Sum-rule bounds on the Van Vleck susceptibility of H₂Br⁺

H₂Br⁺ lies in the yz plane, with z pointing from Br along the bisector of its two equal bonds. It has Br–H = 1.45 Å and ∠HBrH = 93°. Ĥ is the Coulomb Hamiltonian of 8 electrons (28 more are frozen) in 8 orbitals: 8a₁² 4b₂² 9a₁² 4b₁² of Hartree–Fock (RHF) in aug-cc-pVDZ, and the 4 virtual combinations spanning their coupled response to a magnetic field along z. Its rounded integrals define a finite-basis problem, not the continuum one. Energies are in Eh, with totals counted from E(RHF) = −2573.195 Eh. The Fock levels are 8a₁ −1.391 (83% on Br), 4b₂ −0.925 (57% on Br), 9a₁ −0.861 (79% on Br), 4b₁ −0.753 (100% on Br), v₁ −0.137 (55% on H), v₂ 0.053, v₃ 0.305 and v₄ 1.217. Percentages are uncertified weights of orbitals on sets of like atoms and, below, of vectors in excitations i → a of the RHF determinant (only the largest are listed).

ψ is the lowest of 468 ¹A₁ states (in C₂v). An excited state n, at ω above it, has strength s = |⟨n|L_z|ψ⟩|², with the electrons' angular momentum taken about the centre of nuclear charge. Bound ξ_zz = ½Σs/ω in atomic units, from the sums m_k = Σsωᵏ, which are expectation values in ψ, and a sharp floor under ω. Bounds are rounded outwards. Widths are taken from the printed bounds; other table entries, intermediate steps and diagnostics use unrounded values.

L_z takes ψ into 432 excited ¹A₂ states, as 38% 4b₂ → v₃, 17% 4b₁ → v₁ and 17% 9a₁ → v₄. The lowest (99% 4b₁ → v₁) has ω ≥ Δ = 0.290. Both ψ and Δ come from an untimed diagonalization, and are then verified. The sums are m₀ = 1.43487, m₁ = 1.40695, m₂ = 1.80456 and m₃ = 2.79199. Putting every ω at Δ gives Unsöld's ξ_zz ≤ ½m₀/Δ = 0.71744/0.290 ≈ 2.48. The mean is a₁ = m₁/m₀ = 0.98054, so by convexity ξ_zz ≥ 0.71744/0.98054 ≈ 0.731. With the variance b₁² = m₂/m₀ − a₁² ≈ 0.29618, the worst case is a 2×2 matrix with elements a₁, b₁ and a* that has one level at Δ. That needs a* = 0.290 + 0.29618/(0.98054 − 0.290) ≈ 0.7189, so ξ_zz ≤ 0.71744/(0.98054 − 0.29618/0.7189) ≈ 1.262. From m₃ the true element is a₂ ≈ 1.426, and 0.71744/(0.98054 − 0.29618/1.426) ≈ 0.928 is a lower bound again. In general the sums through m_2k fix k Lanczos steps, and ξ_zz = ½m₀/(a₁ − b₁²/(a₂ − b₂²/…)). As the derivatives of 1/ω alternate in sign, this is too low when cut off after a_k (Gauss), and too high when closed by the a* that puts a pole at Δ (Radau):
k | a_k | b_k | a* | ξ_zz ≥ | ≤ | width/middle
1 | 0.9805 | 0.5442 | 0.7189 | 0.731 | 1.262 | 53%
2 | 1.426 | 0.6407 | 0.8709 | 0.928 | 1.071 | 14%
3 | 1.362 | 0.8414 | 1.731 | 1.000 | 1.051 | 5.0%
4 | 2.333 | 0.9842 | 1.897 | 1.032 | 1.047 | 1.4%
5 | 2.933 | 1.338 | 2.018 | 1.0400 | 1.0451 | 0.49%
6 | 3.252 | 1.582 | 2.317 | 1.0425 | 1.0445 | 0.19%
7 | 3.084 | 1.398 | 2.839 | 1.04377 | 1.04437 | 0.057%
8 | 3.799 | 1.538 | 2.755 | 1.04416 | 1.04434 | 0.017%

The 8 steps take 4 ms. At k = 2, Gauss puts the rounded strengths 0.989 at 0.615 and 0.446 at 1.791, and Radau 0.314 at 0.290, 0.882 at 0.937 and 0.239 at 2.050. The uncertified spectrum's main lines are 0.251 at 0.291 (99% 4b₁ → v₁), 0.230 at 0.620 (97% 9a₁ → v₂) and 0.531 at 0.905 (95% 4b₂ → v₃). Radau's pole at Δ gives 51% of its bound, and the real level 41% of ξ_zz. The upper side has 18% of the unrounded slack.

For comparison, coupled Hartree–Fock with all electrons and all of aug-cc-pVDZ gives ξ_zz = 1.09 (uncertified). Adding the diamagnetic term −¼⟨Σ(x² + y²)⟩ = −7.67991 of all electrons to the last row puts the magnetizability along z, in this space and about this origin, in [−6.636, −6.635].

Changing Br–H from 1.45 Å, with new orbitals:
Br–H | Δ | m₀ | a₁ | b₁ | ξ_zz at k = 1 | at k = 8
1.30 Å | 0.331 | 1.301 | 1.048 | 0.558 | [0.620, 1.014] | [0.865022, 0.865110]
1.70 Å | 0.225 | 1.659 | 0.8755 | 0.524 | [0.947, 1.839] | [1.43013, 1.43069]
2.00 Å | 0.157 | 1.992 | 0.7729 | 0.503 | [1.28, 3.05] | [2.1486, 2.1507]
2.30 Å | 0.103 | 2.476 | 0.6884 | 0.483 | [1.79, 5.55] | [3.4523, 3.4565]

So ξ_zz rises at each step from 1.30 Å to 2.30 Å.